Ground-state phase diagram of the Ising model on the hexagonal lattice of chains

The infinite hexagonal lattice of chains consists of the integer points (x, y, z), with metric R² = 3x² + 3xy + 3y² + 2z². Each site has a spin σ = ±1, and H = Σ J σᵢσⱼ − Σ h σᵢ, counting each pair once, with couplings labelled by symmetry class.

class | R² | example | pairs per site
1 | 2 | (0,0,0) to (0,0,1) | 1
2 | 3 | (0,0,0) to (1,0,0) | 3
6 | 11 | (0,0,0) to (1,0,2), Δz = ±2 | 6

Bound the ground-state energy per site, E₀, for all real J₁, J₂, J₆ and h.

With spatial averages M = ⟨σ⟩ and C = ⟨σᵢσⱼ⟩, the energy per site is E = −hM + J₁C₁ + 3J₂C₂ + 6J₆C₆. An inequality that holds in every state of a small cluster can be averaged over all the cluster's symmetry images. That makes it a linear constraint on these moments in any configuration, periodic or not. Below, a, b, c, … are the values on a cluster's sites, in order, and brackets give the classes of their pairs. A star marks the image under reversal of all spins.

On the pair a (0,0,0), b (1,0,2) [in class 6], L₁ = ⟨(1−a)(1−b)⟩ = 1 − 2M + C₆ ≥ 0.
On (0,0,0), (1,0,0) [in class 2], L₂ = ⟨(1−a)(1−b)⟩ = 1 − 2M + C₂ ≥ 0.
On (0,0,0), (0,0,1) [in class 1], L₃ = ⟨(1−a)(1−b)⟩ = 1 − 2M + C₁ ≥ 0.
On the triangle a (0,0,0), b (0,1,0), c (1,0,2) [ab in class 2; ac, bc in 6], ⟨(a+b−c)²⟩ = 3 + 2C₂ − 4C₆ ≥ 1, as the sum is odd, so L₄ = 1 + C₂ − 2C₆ ≥ 0.
On the sites of L₄, (a+b+c)² ≥ 1 gives L₅ = 1 + C₂ + 2C₆ ≥ 0.
On (0,0,0), (1,0,0), (0,1,0) [all pairs in class 2], (a+b+c)² ≥ 1 gives L₆ = 1 + 3C₂ ≥ 0.
On the parallelogram a (1,0,1), b (1,0,0), c (0,0,0), d (0,0,−1) [ab, cd in 1; bc in 2; da in 6], one of a = b, b = c, c = d, d ≠ a must fail. Their failure rates obey 2(1 − C₁)/2 + (1 − C₂)/2 + (1 + C₆)/2 ≥ 1, or L₇ = 2 − 2C₁ − C₂ + C₆ ≥ 0.
On the parallelogram a (1,0,0), b (0,0,0), c (0,0,−1), d (1,0,1) [bc, da in 1; ab in 2; cd in 6], one of a = b, b ≠ c, c ≠ d, d ≠ a must fail. Their failure rates obey (1 − C₂)/2 + 2(1 + C₁)/2 + (1 + C₆)/2 ≥ 1, or L₈ = 2 + 2C₁ − C₂ + C₆ ≥ 0.
On a (0,0,0), b (1,0,0), c (0,0,1), d (1,0,1), e (0,1,2) [ac, bd in 1; ab, cd in 2; ad, bc, ce, de in a further class 3, with R² = 5; ae, be in 6], ⟨(c+d+e−a−b)²⟩ = 5 − 4C₁ + 4C₂ − 4C₆ ≥ 1, so L₉ = 1 − C₁ + C₂ − C₆ ≥ 0.
On the sites of L₉, ⟨(a+b+c+d−e)²⟩ = 5 + 4C₁ + 4C₂ − 4C₆ ≥ 1, so L₁₀ = 1 + C₁ + C₂ − C₆ ≥ 0.
On a (0,0,−1), b (1,0,−1), c (0,1,−1), d (0,0,0), e (1,0,0), f (0,1,0), g (0,0,1), k (1,0,1), l (0,1,1), m (0,0,2), o (1,0,2), p (0,1,2), add these lines, whose means follow the arrows:
  −4(a + b + c + d + e + f + g + k + l + m + o + p) → −48M
  4(ad + be + cf + gm + ko + lp) → 24C₁
  3(ak + al + bg + bl + cg + ck + do + dp + em + ep + fm + fo) → 36C₆
  2(dk + dl + eg + el + fg + fk) − (ae + af + bd + bf + cd + ce + go + gp + km + kp + lm + lo) → 0, in class 3
Over 2¹² states the least sum is −36, so L₁₁ = 3 − 4M + 2C₁ + 3C₆ ≥ 0.

These and their starred images, with the obvious 1 − C₂ ≥ 0, enclose a polytope with 15 vertices, listed here up to reversal. As E is linear, its least value at a vertex bounds E₀ from below.

vertex | k with Lₖ = 0 | M | C₁ | C₂ | C₆ | E
I | 1, 2, 3, 4, 7, 9 | 1 | 1 | 1 | 1 | J₁ + 3J₂ + 6J₆ − h
II | 3, 3*, 4, 8, 10 | 0 | −1 | 1 | 1 | 3J₂ + 6J₆ − J₁
III | 3, 3*, 5, 6, 8, 10, 11, 11* | 0 | −1 | −1/3 | −1/3 | −J₁ − J₂ − 2J₆
IV | 1, 2, 5, 6, 7, 9 | 1/3 | 1 | −1/3 | −1/3 | (3J₁ − 3J₂ − 6J₆ − h)/3
V | 1, 3, 8, 11 | 1/3 | −1/3 | 1 | −1/3 | (9J₂ − J₁ − 6J₆ − h)/3
VI | 2, 3, 4, 6, 10 | 1/3 | −1/3 | −1/3 | 1/3 | (6J₆ − J₁ − 3J₂ − h)/3
VII | 1, 1*, 5, 7, 8, 11, 11* | 0 | 0 | 1 | −1 | 3J₂ − 6J₆
VIII | 2, 4, 6, 9 | 1/3 | 1/3 | −1/3 | 1/3 | (J₁ − 3J₂ + 6J₆ − h)/3
IX | 1, 2, 3, 5, 6, 11 | 1/3 | −1/3 | −1/3 | −1/3 | (−J₁ − 3J₂ − 6J₆ − h)/3

Periodic structures realize these:
I: σ = +1 everywhere.
II: σ = −1 only where z ≡ 0 mod 2 (2-site cell).
III: σ = −1 only where y + z ≡ 0 mod 2 (2-site cell).
IV: σ = −1 only where x − y ≡ 0 mod 3 (3-site cell).
V: σ = −1 only where z ≡ 0 mod 3 (3-site cell).
VI: σ = −1 only where x − y − z ≡ 0 mod 3 (3-site cell).
VII: σ = −1 only where z ≡ 0, 1 mod 4 (4-site cell).
VIII: σ = −1 only where 2x − 2y − z ≡ 0, 1 mod 6 (6-site cell).
IX: σ = −1 only where 2x − 2y + 3z ≡ 0, 1 mod 6 (6-site cell).

As all 15 are realized, the bound is always exact. A realized vertex is a ground state wherever no adjacent vertex (in brackets) is lower, for example:
VII: J₁ + 12J₆ ≥ h (I), J₁ + 12J₆ + h ≥ 0 (I*), 4J₆ ≥ J₁ + 4J₂ (III), 3J₁ + 12J₆ ≥ 12J₂ + h (IV), 3J₁ + 12J₆ + h ≥ 12J₂ (IV*), 12J₆ ≥ J₁ + h (V), 12J₆ + h ≥ J₁ (V*), 12J₆ ≥ J₁ + 12J₂ + h (IX), 12J₆ + h ≥ J₁ + 12J₂ (IX*).
VIII: J₁ + 6J₂ + 6J₆ ≥ h (I), J₁ ≥ 6J₆ (IV), J₁ ≤ 0 (VI), h ≥ 0 (VIII*).
IX: 2J₁ + 6J₂ + 12J₆ ≥ h (I), h ≥ 2J₁ (III), J₁ ≥ 0 (IV), J₂ ≥ 0 (V), J₆ ≥ 0 (VI), J₁ + 12J₂ + h ≥ 12J₆ (VII).

The last table starts from the box in which each moment has its own range, and admits the Lₖ by cluster size. It counts the region's vertices and those that a structure realizes. The searches whose results were kept took 0.3 s, with candidate clusters and inequalities already listed.

inequalities | vertices | realized | relative volume
none | 16 | 2 | 8.38
up to 2 sites | 9 | 3 | 2.09
up to 3 sites | 15 | 10 | 1.27
up to 4 sites | 18 | 13 | 1.07
up to 5 sites | 17 | 15 | 1.01
up to 12 sites | 15 | 15 | 1.00